Temple and Schur bounds for Cr₄Ni as a 5-site fragment of the triangular lattice

Sites 1, 2, 4, 5 are Cr³⁺ (s = 3/2); site 3 is Ni²⁺ (s = 1). H = Σ J Sᵢ·Sⱼ over 6 bonds (model values, cm⁻¹):
J = 10 on 2–4
J = 9 on 1–2
J = 8 on 1–3, 2–3, 3–4
J = 6 on 3–5
Bound E(S), the lowest energy of total spin S, and find the ground state's spin.

Bounds are rounded outwards (lower ones down, upper ones up), and the squared elements w and the terms of Schur's sum are rounded up. Errors and differences come from the printed numbers.

With S(…) summing spins, H is H₀ = 9 S(1,4)·S₂ + 8 S(1,2,4,5)·S₃ plus V = S₂·S₄ − 2 S₃·S₅. If S(1,4), S(1,2,4) and S(1,2,4,5) have spins a, b and c, H₀ has Kambe's levels ε = −4.5 a(a+1) + 4.5 b(b+1) − 4 c(c+1) + 4 S(S+1) − 24.875. Piece by piece,
  S₂·S₄ ≥ −(3/2)×(3/2 + 1) = −3.75
  −2 S₃·S₅ ≥ −2×1×(3/2) = −3
So V ≥ −3.75 − 3 = −6.75.

By Weyl, a sector's nth level is at least its nth ε − 6.75; ρ is this bound for n = 2. Its first Kambe state has ⟨H⟩ = η ≥ E, where each bond of V adds J × projection factors × the dot product of the groups it joins. V's squared elements w to other states follow from 6j symbols, and only nonzero ones are listed. Temple gives E ≥ η − Σw/(ρ − η) if η < ρ. The Schur complement gives E ≥ L if L < ρ and Σ w/(ε − 6.75 − L) ≤ η − L.

S = 2, 30 multiplets: (a, b, c) = (3, 3/2, 3) at ε = −86, (3, 5/2, 3) at −63.5, (3, 3/2, 2) at −62, (2, 3/2, 3) at −59, …
  η = −86 + 1×(1/2)×(−6) − 2×(1/2)×(−4) = −85, and ρ = −70.25.
  To (3, 3/2, 2) at −62: w = 2²×7/10 = 2.8
  To (2, 3/2, 3) at −59: w = 63/80 = 0.7875
  Temple: E ≥ −85 − 3.5875/14.75 ≥ −85.244.
  Schur: L = −85.211 works, as 2.8/16.461 + 0.7875/19.461 ≤ 0.1701 + 0.0405 = 0.2106 ≤ 0.211.

S = 1, 24 multiplets: (a, b, c) = (3, 3/2, 2) at ε = −78, (2, 1/2, 2) at −64.5, (3, 3/2, 1) at −62, (3, 5/2, 2) at −55.5, …
  η = −78 + 1×(1/2)×(−6) − 2×(1/2)×(−3) = −78, and ρ = −71.25.
  To (3, 3/2, 1) at −62: w = 2²×1 = 4
  To (2, 3/2, 2) at −51: w = 63/80 = 0.7875
  Temple: E ≥ −78 − 4.7875/6.75 ≥ −78.710.
  Schur: L = −78.451 works, as 4/9.701 + 0.7875/20.701 ≤ 0.4124 + 0.0381 = 0.4505 ≤ 0.451.

S = 3, 27 multiplets: (a, b, c) = (3, 5/2, 4) at ε = −71.5, (3, 3/2, 3) at −62, (2, 5/2, 4) at −44.5, (3, 7/2, 4) at −40, …
  η = −71.5 + 1×(1/2)×(−7/2) − 2×(3/8)×(−5) = −69.5, and ρ = −68.75.
  To (2, 5/2, 4) at −44.5: w = 8/5 = 1.6
  To (3, 5/2, 3) at −39.5: w = 2²×405/448 < 3.617
  Temple: E ≥ −69.5 − 5.217/0.75 ≥ −76.456.
  Schur: L = −69.741 works, as 1.6/18.491 + 3.617/23.491 ≤ 0.0866 + 0.154 = 0.2406 ≤ 0.241.

Diagonalization certifies −85.161441 ≤ E(2) ≤ −85.161440. Errors from that upper end, relative to η − E ≈ −85 + 85.16144 = 0.16144, with Schur and Ritz keeping the lowest Kambe states exactly:
  Weyl: ≥ −92.75 (4701%)
  Temple: ≥ −85.244 (51%)
  1 to 2 states: ≥ −85.211 (31%), ≤ −85 (100%)
  3 states: ≥ −85.175 (8.4%), ≤ −85.132 (18%)
  5 states: ≥ −85.16161 (0.11%), ≤ −85.1598 (1.0%)
  9 states: ≥ −85.161482 (0.026%), ≤ −85.16113 (0.19%)
  16 states: ≥ −85.161441 (<0.01%), ≤ −85.161439 (<0.01%)
Second-order perturbation theory, −85 − 2.8/24 − 0.7875/27 ≈ −85.146, is too high by 9.6% of η − E.

For other spins Weyl gives E(0) ≥ −76.75 from (3, 3/2, 1), E(4) ≥ −54.75 from (3, 7/2, 5), E(5) ≥ −22.25 from (3, 9/2, 6), and no less for the rest. So S = 2 is lowest, by between −78.451 + 85.16144 = 6.71044 and −78 + 85.161441 = 7.161441 cm⁻¹.